Exactly solvable pieces for the spin-1 Heisenberg model on the Cairo pentagonal lattice, J = (1/4, 1)

Spins 1 sit on the infinite Cairo pentagonal lattice (the dual of the tiling 3².4.3.4). Its 2D cell has six sites (A1, A2, B1 to B4), and B2(0,−1) is B2 shifted by (0,−1) cells. Each cell's ten bonds form two symmetry classes:
class 1, J₁ = 1/4: A1–B1, A1–B2(0,−1), A1–B3, A1–B4, A2–B1(1,0), A2–B2, A2–B3, A2–B4(1,1) (making a connected net)
class 2, J₂ = 1: B1–B2, B3–B4(1,0) (making dimers)
H = Σ J Sᵢ·Sⱼ counts each bond once, with ħ = 1. Bound the ground-state energy per site, e.

Decimal bounds are rounded outwards (lower ones down, upper ones up). Gaps and percentages come from the printed numbers.

Let cₖ be the mean of ⟨S·S⟩ over class k. The classes have 4/3 and 1/3 bonds per site, so e = (1/3)c₁ + (1/3)c₂. An operator inequality on a small piece, averaged over its symmetry copies, constrains c₁ and c₂ in any state. Minimizing e under such constraints gives a lower bound. A piece's sites are numbered as listed, and a sum of spins shares its letter with its quantum number.

Single bonds allow −2 ≤ c₁, c₂ ≤ 1, so e ≥ −4/3, with the optimum c = (−2, −2).

Stars.
(a) On the two-arm star {B1, A1, B2}, K = S₂+S₃ and T = S₁+K give S₁·K = (1/2)T(T+1) − (1/2)K(K+1) − 1, with minimum −3 at (K, T) = (2, 1) (next −2 at (1, 0), then −1 at (1, 1) and (2, 2)). Its bonds 1–2 (class 1) and 1–3 (class 2) give c₁ + c₂ ≥ −3, which the last optimum's −4 violates.
By (a), e = (1/3)(c₁ + c₂) ≥ −1, now at c = (−1, −2).

Trial states give upper bounds.
Point the spins in a plane, with A1 at 0°, A2 at 90°, B1 at 135°, B2 at 315°, B3 at 225°, B4 at 225°, and turn them by 180° and 180° per cell along the two axes. Then c₁ = cos 135° and c₂ = cos 180°, so e ≤ −0.5690.
Put B2, B3 and B4 down and A1, A2 and B1 up, reversing with each step along the first axis. Then 6 of 8 and 2 of 2 bonds are antiparallel, so c = (−1/2, −1) and e ≤ −1/2 = −0.5.
On each antiparallel bond of class 2, with i up and j down, now apply exp(−2iθ SˣᵢSʸⱼ), and write s = sin θ, u = cos θ. These gates commute, and a partner of spin S shortens a site's mean spin by u^(2S). Summing 2S over a site's partners gives m = 0 (A1, A2) and 2 (B1, B2, B3, B4). With g = uᵐ⁻¹, a gated bond's ⟨S·S⟩ is multiplied by gᵢgⱼ + s(gᵢ + gⱼ), and any other's by u^(2S) for each partner that its ends don't share:
  c₁ = −(1/2)u²
  c₂ = −u² − 2su
At s = 0.45, c ≈ (−0.3987, −1.6012) and e ≤ −0.6666.
Or isolate the bonds {B1, B2} and {B3, B4(1,0)}, repeated in every cell, and leave the other two spins unpolarized. Rotation-averaged ground states make all other bonds vanish. So e ≤ (−2 × 2)/6 = −2/3 < −0.6666.

Each row keeps the pieces above it, except in the last column. Gaps run from the exact fractions above to the −2/3 of the product of pieces, relative to its magnitude.
pieces added | inequalities kept for these pieces (the strongest for each left side) | e ≥ | gap | e ≥ from these and single bonds
single bonds | 4 | −1.3334 | 100% | −1.3334
stars | 3 | −1.0000 | 50% | −1.0000
Of the inequalities kept in all rows together, two aren't printed above, as no bound in the table needs them.

So −1.0000 ≤ e ≤ −0.6666. With e ≤ −2/3, the inequalities above force c₁ ≤ 0.000; c₂ ≤ 0.000.

Varying J₁ alone also uses:
  2c₁ + c₂ ≥ −4, from equal weights on the three-arm star {B1, A1, B2, A2(−1,0)}
  4c₁ ≥ −5, from equal weights on the four-arm star {A1, B1, B3, B4, B2(0,−1)}
The bound is then a broken line:
J₁ | optimal c | e ≥
0 to 1/2 | (−1, −2) | −2/3 − (4/3)J₁
1/2 to 2 | (−5/4, −3/2) | −1/2 − (5/3)J₁